A donor in a flat parabolic dot

The confinement has ω_x = 1 and ω_y = 4. In effective atomic units and without spin, H = ½p² + ½x² + 8y² − 1/r. Enclose E, the lowest level with even parity under x → −x and even parity under y → −y, in the 2D continuum.

Bounds, including intermediate ones, are rounded outwards (lower ones down, upper ones up). Gaps and percentages come from the printed numbers.

Expanded, H = H₀ − 1/r with H₀ = ½p² + ½x² + 8y². Its normal modes have Ω = 1 along x; Ω = 4 along y. So its spectrum in the sector starts at E₀ = 2.5.

Dropping the harmonic terms leaves the Coulomb level n = 1/2, so E ≥ −2. Giving 0.41p² to the attraction puts its level n = 1/2 at −2/0.82. Then H₀ − 0.41p² starts at 2.5·√0.18 ≥ 1.060. Together, E ≥ −1.380. From above, the trial function e^(−λr) with n, abs(m) = 1/2, 0 has ⟨H⟩ = 0.5λ² − 2λ + 6.375/λ², and λ = 2.7 gives E ≤ −0.880.

To prove E ≥ ε, show that H − ε has no negative eigenvalue. For a share t of the kinetic energy, write H − ε = [t(p² + λ²)/2 − 1/r] + W. The bracket is diagonal in the Sturmians, which are Coulomb functions with the common exponent λ and ⟨1/r⟩ = 1. Its entries are tλn − 1, with n = radial nodes + |m| + ½, so only the first few are negative. If W ≥ 0, then W ≥ WP(PWP)⁻¹PW for any projector P (Aronszajn), and with P on a few Sturmians that leaves a finite matrix. For one function φ, with w = ⟨s, Wφ⟩ on each Sturmian s, the determinant changes sign, so that one negative eigenvalue is lifted, if ⟨φ, Wφ⟩ + Σw²/(tλn − 1) < 0. Sturmians left out of a table have w = 0.

Take t = 0.48, λ = 3.5 and ε = −1.138. Then H₀ − 0.24p² starts at 2.5·√0.52 ≥ 1.8027. That is at least ε + tλ²/2 = 1.802, so W ≥ 0. For the single Sturmian φ with n, abs(m) = 1/2, 0,
  Wφ = [0.91/r − 4.987 + ½x² + 8y²]φ.
The table has each operator's element between s and φ at λ = 1. By scaling, w is their sum with the weights −4.987/3.5 ≈ −1.4249, 0.5/3.5³ ≈ 0.011662 and 8/3.5³ ≈ 0.18659, plus 0.91 for s = φ.
s (n, abs(m)) | overlap | x² | y² | w | tλn − 1 | w²/(tλn − 1)
1/2, 0 | 1/2 | 3/8 | 3/8 | 0.2719 | −0.16 | −0.4621
3/2, 0 | −1/2 | −9/8 | −9/8 | 0.4894 | 1.52 | 0.1576
5/2, 0 | 0 | 9/8 | 9/8 | 0.2230 | 3.2 | 0.01554
5/2, 2 | 0 | 5√3/8 | −5√3/8 | −0.1894 | 3.2 | 0.01121
7/2, 0 | 0 | −3/8 | −3/8 | −0.07434 | 4.88 | 0.0011
7/2, 2 | 0 | −√15/8 | √15/8 | 0.08469 | 4.88 | 0.0015
The last column and ⟨φ, Wφ⟩ = 0.2719 add up to −0.0033 < 0. That lifts the bracket's only negative entry, so E ≥ −1.138.

A mixture φ = Σ c·s does better, at t = 0.75, λ = 2.5 and ε = −1.11. Then H₀ − 0.375p² starts at 2.5·√0.25 ≥ 1.2500. That covers ε + tλ²/2 = 1.23375. With ⟨X⟩ for ⟨s, Xφ⟩ at λ = 2.5,
  w = ⟨s, Wφ⟩ = 0.625·n·c − 2.015⟨1⟩ + 0.5⟨x²⟩ + 8⟨y²⟩.
s (n, abs(m)) | c | ⟨1⟩ | ⟨x²⟩ | ⟨y²⟩ | w | tλn − 1 | w²/(tλn − 1)
1/2, 0 | 10 | 1.800 | 0.1680 | 0.1680 | 0.9260 | −0.0625 | −13.72
3/2, 0 | 1 | −1.400 | −0.4080 | −0.4080 | 0.2905 | 1.8125 | 0.047
5/2, 0 | 0 | −0.4000 | 0.2160 | 0.2160 | 2.642 | 3.6875 | 1.893
5/2, 2 | 0 | 0 | 0.3464 | −0.3464 | −2.598 | 3.6875 | 1.830
7/2, 0 | 0 | 0 | 0.1200 | 0.1200 | 1.020 | 5.5625 | 0.1870
7/2, 2 | 0 | 0 | 0.03098 | −0.03098 | −0.2324 | 5.5625 | 0.0097
9/2, 0 | 0 | 0 | −0.09600 | −0.09600 | −0.8160 | 7.4375 | 0.090
9/2, 2 | 0 | 0 | −0.10733 | 0.10733 | 0.8050 | 7.4375 | 0.087
Here Σ cw = 9.551 and the last column sums to −9.576. Their total is negative, so E ≥ −1.11.

Now P takes all Sturmians with n ≤ N. The upper bound is Rayleigh–Ritz's in the same shells, with its own λ, and both are checked in interval arithmetic.
N | functions | λ | t | lower | upper | gap/binding | seconds, given λ
1/2 | 1 | 3.5 | 0.48 | −1.138 | −0.88 | 0.072 | 0.01
3/2 | 2 | 4.5 | 0.314 | −1.111 | −0.997 | 0.032 | 0.01
5/2 | 4 | 3.5 | 0.474 | −1.0938 | −1.074 | 0.0055 | 0.02
9/2 | 9 | 4 | 0.3819 | −1.08985 | −1.08843 | 4.0e-4 | 0.03
13/2 | 16 | 4 | 0.3818 | −1.089459 | −1.089308 | 4.2e-5 | 0.04
19/2 | 30 | 6 | 0.1858 | −1.0893651 | −1.0893607 | 1.2e-6 | 0.04
27/2 | 56 | 8 | 0.1078 | −1.089362050 | −1.089361952 | 2.7e-8 | 0.07
λ and t are only roughly tuned in each row, so a row can do worse than an earlier bound. The binding energy obeys 3.589361952 ≤ E₀ − E ≤ 3.589362050, and relative gaps use its lower end. The earlier lower bounds fall short of the best upper one by 25% (free atom), 8.1% (shared kinetic energy), 1.4% (one-function projection) and 0.57% (mixture). For a host like ZnSe (mass 0.16, permittivity 9) the energy unit is 53.8 meV, so this level lies about 193 meV below E₀.

Perturbation theory from −2 adds 51/32 at first order, and −2.805 (|m| = 0) and −1.167 (|m| = 2) at second order. Its total, −4.38, is below the best lower bound by 92% of the binding energy.

Keeping only the lowest angular momenta, at N = 13/2 and the same λ, with t searched afresh:
max abs(m) | its weight in ψ at N = 27/2 (uncertified) | lower | upper
0 | 0.9899 | −1.0939 | −1.016
2 | 0.0098 | −1.08954 | −1.0864
4 | 2.3e-4 | −1.089459 | −1.08917

The best Ritz function's moments (uncertified), with the first trial's in brackets, are ⟨1/r⟩ ≈ 4.92 (5.40), ⟨x²⟩ ≈ 0.124 (0.103) and ⟨y²⟩ ≈ 0.0780 (0.103).

Varying a factor on the confining frequencies:
factor | E₀ | binding at least | at most
0.3 | 0.75 | 2.6255 | 2.6256
0.7 | 1.75 | 3.2257 | 3.2258
1 | 2.5 | 3.5893 | 3.5894
1.4 | 3.5 | 4.0077 | 4.0079

The sector's lowest level of H + gy² is concave in g, and its slope is the mean ⟨y²⟩. So the chords between lower bounds at ±g and E ≤ −1.089361952 enclose that mean.
g | lower at g | lower at −g | mean ≥ | ≤
0.1 | −1.081581353 | −1.097174705 | 0.07780 | 0.07813
0.01 | −1.088582551 | −1.090141883 | 0.077940 | 0.077994
0.002 | −1.089206125 | −1.089518003 | 0.07791 | 0.07803